Testing whether energies add for a hindered plane rotor

A plane rotor has H = −d²/dθ² + V with V = 9 cos 2θ + 9 cos 3θ, on 2π-periodic functions and in units of its rotational constant. E₀ is its lowest energy. The ground state has no node, so work among states even in θ. With c = cos θ ∈ [−1, 1], V = 36c³ + 18c² − 27c − 9. Let e₁ and e₂ be the corresponding energies with V replaced by V₁ = −27c and by V₂ = 36c³ + 18c² − 9. Prove or refute the claim E₀ ≥ e₁ + e₂.

Bounds are rounded outwards (lower ones down, upper ones up). Percentages and bounds on e₁ + e₂ come from the rounded numbers as printed.

Adding the two Hamiltonians counts the kinetic energy twice, so the claim is not automatic. For real W(θ), integrating ‖ψ′ + Wψ‖² by parts gives H = A†A + U, with A = d/dθ + W and U = V + W′ − W². As A†A ≥ 0, H ≥ inf U, and a number lies under U if the difference can be written with no negative term.

For V₁. Take ψ = 1 + c, so that ψ′ = −sin θ. Averaging over the normalized measure, ⟨cⁿ⁺²⟩/⟨cⁿ⟩ = (n + 1)/(n + 2) and odd moments vanish, so ⟨c²⟩ = 1/2. Then
  norm = ⟨c² + 2c + 1⟩ = 1/2 + 1 = 3/2
  kinetic = ⟨−c² + 1⟩ = −1/2 + 1 = 1/2
  potential = ⟨−27c³ − 54c² − 27c⟩ = −27
and e₁ ≤ (1/2 − 27)/(3/2) = −53/3 < −17.66.

For V₂. Take ψ = 1 − c, so that ψ′ = sin θ. Averaging over the normalized measure, ⟨cⁿ⁺²⟩/⟨cⁿ⟩ = (n + 1)/(n + 2) and odd moments vanish, so ⟨c²⟩ = 1/2 and ⟨c⁴⟩ = 3/8. Then
  norm = ⟨c² − 2c + 1⟩ = 1/2 + 1 = 3/2
  kinetic = ⟨−c² + 1⟩ = −1/2 + 1 = 1/2
  potential = ⟨36c⁵ − 54c⁴ + 9c² + 18c − 9⟩ = −81/4 + 9/2 − 9 = −99/4
and e₂ ≤ (1/2 − 99/4)/(3/2) = −97/6 < −16.16.

For V. With W = ac² sin θ, U = a²c⁶ − a²c⁴ + (3a + 36)c³ + 18c² − (2a + 27)c − 9, and inf U is largest near a = −7.16. For W = −7c² sin θ,
  W′ = 14c − 21c³ and W² = 49c⁴ − 49c⁶
  U = 49c⁶ − 49c⁴ + 15c³ + 18c² − 13c − 9
  U + 23/2 = 49c⁶ − 49c⁴ + 15c³ + 18c² − 13c + 5/2 = (c − 1/2)²[(c + 5/6)²[49(c − 1/3)² + 49/18] + (665/216 − 23c/54)] + (45/16)(c − 1/3)² ≥ 0
so E₀ ≥ −23/2 = −11.5.

So e₁ + e₂ ≤ −33.82 < −11.50 ≤ E₀, and the claim is true here. Numerically (uncertified) e₁ ≈ −23.389, e₂ ≈ −21.577 and E₀ ≈ −8.225, so the sum is off by 567% of the zero-point energy (6.48).